A one-dimensional cluster ABCD with contact forces

The real line holds one particle A of mass 1, one particle B of mass 1, one particle C of mass 2 and one particle D of mass 4. H = Σpᵢ²/2mᵢ + Σgᵢⱼδ(xᵢ − xⱼ) over six pairs (ħ = 1), where g(AB) = −1, g(AC) = 0, g(AD) = −1, g(BC) = −3, g(BD) = −4 and g(CD) = −1. Is ABCD stable, and where is the bottom E of its spectrum?

Decimal bounds, including those on the margin of stability, are rounded outwards (lower ones down, upper ones up). Percentages come from the printed bounds.

A pair of reduced mass μ has the cusp exp(−κ|x|), with κ = −μg: κ(AB) = 1 × 1/2 = 1/2, κ(AC) = 0 × 2/3 = 0, κ(AD) = 1 × 4/5 = 4/5, κ(BC) = 3 × 2/3 = 2, κ(BD) = 4 × 4/5 = 16/5 and κ(CD) = 1 × 4/3 = 4/3. So AB is bound at −½ × 1/2 × 1 = −1/4, AD is bound at −½ × 4/5 × 1 = −2/5, BC is bound at −½ × 2 × 3 = −3, BD is bound at −½ × 16/5 × 4 = −32/5 and CD is bound at −½ × 4/3 × 1 = −2/3.

Hall–Post: the internal kinetic energy is the sum of the pairs' relative ones with weights (mᵢ + mⱼ)/8, and each weight divides that pair's energy. That gives E ≥ −(1/4)/(1/4) − (2/5)/(5/8) − 3/(3/8) − (32/5)/(5/8) − (2/3)/(3/4) = −4673/225 ≥ −20.7689.

Barta: E is at least the least Hψ/ψ of any positive ψ. The product ψ of the six cusps cancels every δ, and decays in each gap at the rate a = Σκ of the pairs spanning it. With vᵢ = −∂ᵢ ln ψ/mᵢ, the twelve orderings up to reflection have
ordering | a | v | Hψ/ψ = −Σ½mv² | probability
ABCD | 13/10, 6, 16/3 | −13/10, −47/10, 1/3, 4/3 | −4667/300 | 0.0958
ABDC | 13/10, 6, 10/3 | −13/10, −47/10, 2/3, 5/3 | −4667/300 | 0.1533
ACBD | 13/10, 139/30, 16/3 | −13/10, −5/3, −7/10, 4/3 | −2227/300 | 0.1241
ACDB | 13/10, 139/30, 57/10 | −13/10, −5/3, −4/15, 57/10 | −2001/100 | 0.1161
ADBC | 13/10, 151/30, 10/3 | −13/10, −14/15, 17/10, 5/3 | −681/100 | 0.1827
ADCB | 13/10, 151/30, 57/10 | −13/10, −14/15, −1/3, 57/10 | −5683/300 | 0.1069
BACD | 57/10, 6, 16/3 | −57/10, −3/10, 1/3, 4/3 | −5987/300 | 0.0219
BADC | 57/10, 6, 10/3 | −57/10, −3/10, 2/3, 5/3 | −5987/300 | 0.0350
BCAD | 57/10, 151/30, 16/3 | −57/10, 1/3, −3/10, 4/3 | −5987/300 | 0.0260
BDAC | 57/10, 139/30, 10/3 | −57/10, 4/15, 13/10, 5/3 | −2001/100 | 0.0453
CABD | 10/3, 139/30, 16/3 | −5/3, −13/10, −7/10, 4/3 | −2227/300 | 0.0484
CBAD | 10/3, 151/30, 16/3 | −5/3, −17/10, −3/10, 4/3 | −2347/300 | 0.0445
The least value, in ACDB and BDAC, proves E ≥ −2001/100 = −20.0100. The probabilities go as 1/Πa, and averaging with their unrounded values gives E ≤ −13.6561.

The v need not be a gradient. Squaring ∂ᵢ + mᵢvᵢ proves E ≥ −max Σ½mv² whenever the separation speeds of two neighbours, before and after their exchange, add up to at least −2g: 2 for AB, 0 for AC, 2 for AD, 6 for BC, 8 for BD and 2 for CD. The optimum rounds to this, with v reversed and negated in mirror images.
ordering | v | Σ½mv²
ABCD | −1.64, −4.38, 0.47, 1.28 | 14.4347
ABDC | −1.69, −4.26, 0.6, 1.79 | 14.42595
ACBD | −1.69, −2.31, −1.16, 1.87 | 14.43075
ACDB | −1.21, −1.46, −0.17, 4.8 | 14.44145
ADBC | −1.83, −1.36, 1.78, 2.74 | 14.46545
ADCB | −1.35, −0.83, −0.12, 4.92 | 14.40665
BACD | −4.85, −0.11, 0.19, 1.15 | 14.4484
BADC | −4.81, −0.24, 0.49, 1.53 | 14.41795
BCAD | −4.77, 0.05, −0.25, 1.23 | 14.436
BDAC | −4.71, 0.06, 1.33, 1.58 | 14.4801
CABD | −2.26, −1.64, −1.36, 1.87 | 14.371
CBAD | −2.72, −1.54, 0.18, 1.71 | 14.4486
In ACDB, for instance, AC has −0.25 + 0.25 = 0 with CADB, CD has 1.29 + 0.71 = 2 with ADCB and DB has 4.97 + 3.03 = 8 with ACBD. Hence E ≥ −14.4801.

For an upper bound, let the rate in a gap depend freely on the two groups that it separates: a = 1.5 for A–BCD, 5.1 for B–ACD, 4 for C–ABD, 6 for D–ABC, 5.9 for AB–CD, 5.1 for AC–BD and 5.7 for AD–BC.
ordering | probability | v | Σ½mv² | contacts Σga
ABCD | 0.0984 | −1.5, −4.4, −0.05, 1.5 | 15.31 | −1.5 − 17.7 − 6 = −25.2
ABDC | 0.1476 | −1.5, −4.4, 0.475, 2 | 15.26 | −1.5 − 23.6 − 4 = −29.1
ACBD | 0.1139 | −1.5, −1.8, −0.9, 1.5 | 9.270 | −15.3 − 24 = −39.3
ACDB | 0.1340 | −1.5, −1.8, 0, 5.1 | 17.37 | −5.1 − 20.4 = −25.5
ADBC | 0.1528 | −1.5, −1.05, 1.7, 2 | 8.775 | −1.5 − 22.8 − 12 = −36.3
ADCB | 0.1199 | −1.5, −1.05, 0.3, 5.1 | 16.43 | −1.5 − 5.7 − 15.3 = −22.5
BACD | 0.0289 | −5.1, −0.8, −0.05, 1.5 | 17.83 | −5.1 − 6 = −11.1
BADC | 0.0434 | −5.1, −0.8, 0.475, 2 | 17.78 | −5.1 − 5.9 − 4 = −15
BCAD | 0.0300 | −5.1, −0.3, −0.3, 1.5 | 17.64 | −15.3 − 6 = −21.3
BDAC | 0.0502 | −5.1, 0, 1.1, 2 | 17.61 | −20.4 − 5.1 = −25.5
CABD | 0.0427 | −2, −1.1, −0.9, 1.5 | 9.510 | −5.1 − 24 = −29.1
CBAD | 0.0382 | −2, −1.7, −0.3, 1.5 | 9.990 | −12 − 5.7 − 6 = −23.7
The unrounded entries give E ≤ −14.0108, and sums of 3, 8 and 24 such functions give −14.0655, −14.1191 and −14.1396 (0.65 s).

Against E ≤ −14.1396, relative gaps are 47% for Hall–Post, 42% for Barta and 2.1% for the unrounded v, whose bound is −14.4344 (10 ms). Uncertified, the optimum's multipliers (and the trial state) give probability 0.146 (0.146) to ABDC, 0.120 (0.141) to ADBC and 0.152 (0.141) to ACDB, the trial state's three likeliest orderings, while ⟨δ⟩ is 1.28 (1.21) for AB, 1.04 (1.09) for AC, 1.32 (1.34) for AD, 2.89 (2.76) for BC, 3.74 (3.66) for BD and 2.61 (2.81) for CD.

The same bound on the fragments gives thresholds of at least −13.0232 for A + BCD, at least −7.7392 for C + ABD, −32/5 for AC + BD, −17/5 for AD + BC, at least −3.3569 for D + ABC, at least −1.0840 for B + ACD and −11/12 for AB + CD. So ABCD is stable, by at least 1.1164, or about 7.9% of |E|.